The 3dδ level of NBe¹⁰⁺ at R = 1 bohr

An electron in ℝ³ has H = −½Δ − 7/r_A − 4/r_B in atomic units, with A and B fixed 1 apart. In ξ = r_A+r_B and η = r_B−r_A, 3dδ has axial angular momentum m = 2, no node in ξ and no node in η. We enclose the 3dδ eigenvalue E.

Bounds are rounded outwards (lower ones down, upper ones up). Gaps and percentages come from the printed numbers, unless stated otherwise.

At R = 0 the level is the 3d state of charge 11, at −121/18. At large R, 3dδ becomes A's n = 3 parabolic state with n₁ = 0, n₂ = 0, at −49/18.

With E = −2p², 2r_Ar_B(H−E) splits into
X = −∂(ξ²−1)∂ + 4/(ξ²−1) + p²(ξ²−1) − 11ξ on ξ > 1 and Y = −∂(1−η²)∂ + 4/(1−η²) + p²(1−η²) − 3η on |η| < 1.
Let α be X's lowest eigenvalue, and β Y's lowest. Both grow with p, and they cancel at the p of 3dδ. So any p and λ with α ≥ λ ≥ −β prove E ≥ −2p², and the reverse inequalities prove the reverse.

For a lower bound take p = 1.67 and λ = −8.1, and put ν = 11/2p = 550/167 and x = 3.34(ξ−1). Expand in Laguerre functions, f = x e^(−x/2) Σ cₖLₖ⁽²⁾(x), whose squared norms go as the binomials C(k+2,2). X is the diagonal 6.68(k+3/2) − ν(ν−1) − 11, plus D†D with D = x d/dx + x/2 − 383/167, minus 6.68/(x+6.68). D†D is a sum of squares that link neighbouring k. The last term is −1 plus more squares, since f²x/(x+6.68) is the minimum of (f−d)² + xd²/6.68 over a second series d with coefficients dₖ. Dropping the squares that reach k ≥ 2 can only lower X + 8.1. It leaves a diagonal tail ≥ 11.9 and this form, exact in the proof and rounded here:
−1.433c₀² + 15.74c₁² + (1.293c₀ + 3c₁)² + (c₀ − d₀)² + 3(c₁ − d₁)² + 0.4491(d₀ − d₁)².
Gaussian elimination, here and below on the exact form, gives the pivots 1.45 (d₀), 0.550 (c₀), 3.14 (d₁), 0.139 (c₁). Each negative one counts an eigenvalue under λ, and with no negative pivot, α ≥ −8.1.

On series Σ (2l+1)uₗPₗ⁽²⁾(η) of associated Legendre functions, Y − 8.1 has the form Σ C(l+2,4)[(2l+1)(l²+l−11.1)uₗ² + 3(l+3)(uₗ−uₗ₊₁)² + 2.7889(l+3)(l+4)(uₗ−uₗ₊₂)²/(2l+3)]. Dropping the squares that reach l ≥ 6 leaves a tail ≥ 30.9 and this symmetric 4×4 band matrix:
l | diagonal | to l+1 | to l+2 | pivot
2 | 1.452 | −15 | −11.95 | 1.45
3 | 201.6 | −90 | −65.07 | 46.7
4 | 1618 | −315 | – | 544
5 | 7657 | – | – | 6876
With no negative pivot, β ≥ 8.1 and E ≥ −2(1.67)² ≥ −5.578.

For an upper bound keep every square, but set the coefficients with k ≥ 2 or l ≥ 6 to zero, which can only raise α and β. At p = 1.66, λ = −8.2 and ν = 275/83, X + 8.2 gives
−1.504c₀² + 15.41c₁² + (1.313c₀ + 3c₁)² + 3(0.3133c₁)² + (c₀ − d₀)² + 3(c₁ − d₁)² + 0.4518(d₀ − d₁)² + 1.807d₁²,
which is about −0.42 at (d₀, c₀, d₁, c₁) = (4, 6, 0, −1), so α < −8.2. Y − 8.2 gives Σ C(l+2,4)[(2l+1)(l²+l−11.2)uₗ² + 3(l+3)(uₗ−uₗ₊₁)² + 2.7556(l+3)(l+4)(uₗ−uₗ₊₂)²/(2l+3)], which is about −7.1 at (u₂, u₃, u₄, u₅) = (9, 1, 0, 0). So β < 8.2 and E < −5.511.

Keeping N Laguerre and L Legendre terms, and tuning p, gives these bounds on E. The spreads are the distances between the two bounds on α, and on β, at the true p.
N | L | α spread | β spread | lower | upper | gap/(−E) | time
0 | 0 | – | – | −9.32 | none | – | 6 ms
2 | 2 | 0.007 | 3 | −6.94 | −5.54 | 25% | 8 ms
2 | 4 | 0.007 | 0.005 | −5.5687 | −5.5638 | 0.088% | 6 ms
3 | 6 | 6×10⁻⁵ | 2×10⁻⁶ | −5.564676 | −5.564651 | 0.00045% | 7 ms
4 | 6 | 2×10⁻⁶ | 2×10⁻⁶ | −5.5646605 | −5.5646587 | 3.2×10⁻⁵% | 7 ms
5 | 8 | 1×10⁻⁷ | 3×10⁻¹⁰ | −5.564659051 | −5.564659002 | 8.8×10⁻⁷% | 7 ms
The first row, with no squares, solves 6p + 5.5/p − 30.25/p² = 9. With long cuts but one whole group of squares omitted, the bound is −6.86 without p²(1−η²) (23% too low), −6.80 without 3(1−η) (22% too low), −5.98 without D†D (7.5% too low) and −5.71 without the differences of the dₖ (2.6% too low).

Uncertified, the eigenfunctions of X and Y for 3dδ have ⟨ξ⟩ = 2.179, ⟨ξ²⟩ = 5.159, ⟨η⟩ = 0.162 and ⟨η²⟩ = 0.170. So ⟨1/r_A⟩ = 2(2.179 + 0.162)/(5.159 − 0.170) = 0.938, ⟨1/r_B⟩ = 2(2.179 − 0.162)/(5.159 − 0.170) = 0.809. Their unrounded values give ⟨−½Δ⟩ = 4.24 and, by the virial theorem, dE/dR = 1.3.

Stretching NBe¹⁰⁺ in 3dδ, cuts that reach a gap of 0.01% before rounding give:
R | p | N | L | E
0.5 | 0.89 | 3 | 4 | [−6.2733, −6.2731]
1 | 1.7 | 3 | 5 | [−5.5648, −5.5646]
1.5 | 2.4 | 3 | 6 | [−4.9785, −4.9784]
2.5 | 3.6 | 3 | 7 | [−4.2255, −4.2253]
4 | 5.4 | 3 | 9 | [−3.6931, −3.6930]
8 | 10 | 3 | 12 | [−3.2178, −3.2175]